Density-matrix conditions for [10]annulene in the extended Hubbard model

The molecule is C₁₀H₁₀, with the SMILES C1=CC=CC=CC=CC=C1. Its 10 carbons, numbered in that order, have one π orbital each, and the 10 bonds are 1–2–…–10 and 1–10. The Hamiltonian is H = −t Σ hᵢⱼ + U Σ nᵢ↑nᵢ↓ + V Σ (nᵢ − 1)(nⱼ − 1), where hᵢⱼ = Σσ (c†ᵢσ cⱼσ + h.c.) hops along a bond. Here t = 1, U = 6 and V = 1 on the bonds, so energies are in units of t.

We bound E₀, the lowest energy of this finite lattice model with 10 π electrons and any spin, by minimizing ⟨H⟩ under conditions that every two-electron density matrix obeys. The dual solutions are verified in interval arithmetic.

Bounds are rounded outwards (lower ones down, upper ones up, after a tiny safety margin that can shift even round values). Gaps, gains and their percentages come from the printed numbers.

The Hückel levels are ±2, ±1.618 (twice) and ±0.618 (twice), so 10 free electrons close a shell below a gap of 1.236. The best determinant found, which breaks spin symmetry with |n↑ − n↓| up to 0.85, gives E₀ ≤ −3.814 and a Lanczos vector of spin 0 over 63,504 determinants gives E₀ ≤ −4.870, a correlation energy of 1.056.

Averaged over spin rotations and the 20 permutations of the atoms that preserve H, the one- and two-electron density matrices have 177 distinct entries, which fix ⟨H⟩ and are tied by ⟨Σnᵢ⟩ = 10 and ⟨c†c(Σnᵢ − 10)⟩ = 0. Condition D asks for ⟨A†A⟩ ≥ 0 for every combination A of products cc, which gives blocks of 55 singlet and 45 triplet pairs. Alone, it lets all 45 electron pairs take the ground state of two electrons with the one-body terms divided by 9, after the products of charges are expanded. That energy is at least −0.8580 for a singlet and −0.8376 for a triplet, so E₀ ≥ 10 + 45×(−0.8580) = −28.6100. This puts 6.78 electrons in one orbital.

Q does the same for c†c†, and G for c†c less a constant, with 100 charge and 100 spin operators. T1 and T2 ask for ⟨A†A + AA†⟩ ≥ 0 with A made of ccc or of c†cc, in which three-electron terms cancel; T2 has 1000 spin-½ and 450 spin-3/2 operators. Symmetry splits the blocks further.

conditions | largest block | seconds | E₀ ≥ | gap/correlation energy
DQ | 18 | 0.3 | −10.001 | 486%
DG | 26 | 1.0 | −5.481 | 58%
DQG | 26 | 1.2 | −5.378 | 48%
DQG + T1 | 83 | 5.2 | −5.143 | 26%
DQG + T2 terms within a bond | 26 | 1.3 | −5.369 | 47%
DQG + T2 terms on any two atoms | 72 | 2.1 | −5.132 | 25%
DQG + T1 + T2 | 252 | 55 | −4.988 | 11%

The optima found violate the missing conditions by these lowest eigenvalues, for A with a unit vector of coefficients over distinct products of spin orbitals.

optimum | Q (singlet, triplet) | G (charge, spin) | T1 (spin ½, 3/2) | T2 (spin ½, 3/2)
D | −3.2, −3.2 | −13, −27 | −4.0, −4.0 | −27, −27
DQ | imposed | −1.3, −1.2 | −0.50, −0.33 | −1.3, −1.2
DG | −0.054, −0.015 | imposed | −0.10, −0.043 | −0.15, −0.079
DQG | imposed | imposed | −0.055, −0.029 | −0.088, −0.066
DQG + T1 | imposed | imposed | imposed | −0.028, −0.028

A most violated T2 operator at the DQG optimum has 5%, 30% and 65% of its weight on one, two and three atoms. Of the 0.390 that T1 and T2 gain together, T1 alone brings 60% and T2 within bonds 2%. Taking one block out of DQG lowers its unrounded bound by 4.622 for G's charge block, 0.418 for G's spin block, 0.094 for D's singlets and 0.094 for Q's singlets, and by under 0.001 for D's triplets or Q's triplets. Some of the uncertified optimal moments compare with the symmetry-averaged trial state's as follows.

moment | DQ | DQG | all five | trial state
⟨n₁↑n₁↓⟩ | 0.000 | 0.071 | 0.075 | 0.074
⟨h₁₂⟩ | 0.000 | 0.893 | 0.876 | 0.864
⟨S₁·S₂⟩ | 0.000 | −0.398 | −0.362 | −0.361
natural occupation 4 | 1.000 | 1.465 | 1.423 | 1.415
natural occupation 5 | 1.000 | 1.465 | 1.423 | 1.415
natural occupation 6 | 1.000 | 0.535 | 0.577 | 0.585
natural occupation 7 | 1.000 | 0.535 | 0.577 | 0.585

As the electron number N varies, the first three rungs give these lower bounds.

N | best determinant | trial spin | E₀ ≤ | DQ | DG | DQG | last gap/correlation energy
8 | −5.676 | 1 | −7.130 | −10.263 | −8.302 | −8.179 | 72%
9 | −4.615 | 1/2 | −6.177 | −10.193 | −7.480 | −7.313 | 73%
10 | −3.814 | 0 | −4.870 | −10.001 | −5.481 | −5.378 | 48%
11 | 1.385 | 1/2 | −0.177 | −4.193 | −2.048 | −1.313 | 73%
12 | 6.324 | 1 | 4.870 | 1.737 | 2.379 | 3.821 | 72%